11 repelling beads joined by 10 springs into a tree

Classical beads a to k move in three dimensions. Each of the springs ab, bc, bh, bi, bj, bk, cd, cf, de, fg has the energy r²/2, and each of the 55 pairs of beads adds 1/r², r being their distance. Springs can cross. Enclose the lowest energy E₀.

Bounds are rounded outwards (lower ones down, upper ones up), the best c down, and energies in other dimensions up. Unless stated otherwise, gaps come from the printed bounds, and shares of the gap are rounded so that they add up.

For any w > 0, 1/r² ≥ m(w) − wr²/2 with m = √(2w), and equality at w = 2/r⁴. Giving each pair a weight w leaves Σ m(w) plus a quadratic form in the positions, with the matrix Ω = L − L(w), where L is the springs' graph Laplacian and L(w) that of the weights. So Ω ⪰ 0 proves E₀ ≥ Σ m(w).

Equal weights. The degrees are 1, 6, 3, 2, 1, 2, 1, 1, 1, 1, 1, and det(λ − L) = λ(λ − 1)⁴(λ² − 3λ + 1)(λ⁴ − 13λ³ + 50λ² − 59λ + 11). Its lowest nonzero root, 0.2279, must cover the eigenvalue 11w of L(w), so w = 0.02071 (rounded down) and E₀ ≥ 11.19.

Paths. There are 10, 20, 14, 11 pairs at graph distances D = 1, 2, 3, 4. Try w = c/D⁴. By Cauchy–Schwarz a pair's r² is at most D times the sum of r² along a shortest path, so it loads each spring there by c/D³, shared equally among such paths. The loads, divided by c, are
bc: 1 + 7/8 + 12/27 + 10/64 = 2.4757
cd cf: 1 + 3/8 + 8/27 + 6/64 = 1.765
ab bh bi bj bk: 1 + 5/8 + 2/27 + 2/64 = 1.7303
de fg: 1 + 1/8 + 2/27 + 6/64 = 1.2928
Loads up to 1 keep Ω ⪰ 0, so c ≈ 0.4039. The unrounded c gives m ≈ 0.8988, 0.2247, 0.0999, 0.0562 and E₀ ≥ 15.49. Testing Ω directly allows c = 0.5563, for 18.18.

Free weights. E is convex in the Gram matrix of the beads, so its minimum in 10 dimensions is easy to find, and its unrounded distances give the best w, here rounded down.
pairs | D | r | w | m | r in 3D
ab bh bi bj bk | 1 | 1.437 | 0.469 | 0.9685 | 1.44–1.48
bc | 1 | 1.710 | 0.233 | 0.6826 | 1.75
cd cf | 1 | 1.425 | 0.484 | 0.9839 | 1.43
de fg | 1 | 1.271 | 0.767 | 1.2385 | 1.27
ac ch ci cj ck | 2 | 2.530 | 0.0487 | 0.3121 | 2.38–3.23
ah ai aj ak hi hj hk ij ik jk | 2 | 2.176 | 0.0892 | 0.4224 | 1.95–2.86
bd bf | 2 | 2.832 | 0.031 | 0.2490 | 2.90
ce cg | 2 | 2.696 | 0.0378 | 0.2750 | 2.70
df | 2 | 2.216 | 0.0829 | 0.4072 | 2.16
ad af dh di dj dk fh fi fj fk | 3 | 3.499 | 0.0133 | 0.1631 | 3.02–4.31
be bg | 3 | 4.012 | 0.00771 | 0.1242 | 4.09
dg ef | 3 | 3.285 | 0.0171 | 0.1849 | 3.21
ae ag eh ei ej ek gh gi gj gk | 4 | 4.583 | 0.00453 | 0.0952 | 3.98–5.42
eg | 4 | 4.140 | 0.0068 | 0.1166 | 4.02
Ω has the diagonal 0.09, 3.345, 1.48, 0.552, 0.141, 0.552, 0.141, 0.09, 0.09, 0.09, 0.09, and exact elimination finds only the positive pivots 0.09, 0.206, 0.340, 0.279, 0.003, 0.03, 0.0005, 0.0005, 0.0004, 0.0003. So E₀ ≥ 20.52. Weights of 14 digits (<0.01 s) give 20.53, and with the best of 150 descents in 3D,
20.53 ≤ E₀ ≤ 20.87.

Relative to the upper bound, the gap is 46% with equal weights, 26% with paths, 13% with the best c and 1.6% with free weights. The relaxed optimum spans 6 dimensions (numerically), with Σx² = 28.5, 11.0, 2.37, 2.37, 2.37, 2.37 along its principal axes. The trial has Σx² = 31.7, 14.4, 4.19. Of the gap, from unrounded values, 0.1% is the quadratic form Ω, and the tangents lose 99.9%, led by the rows of ah (56.9%), ad (18.2%) and ac (14.5%). The best energies found in 1D (33.57) and in 2D (21.95) obey the same bound.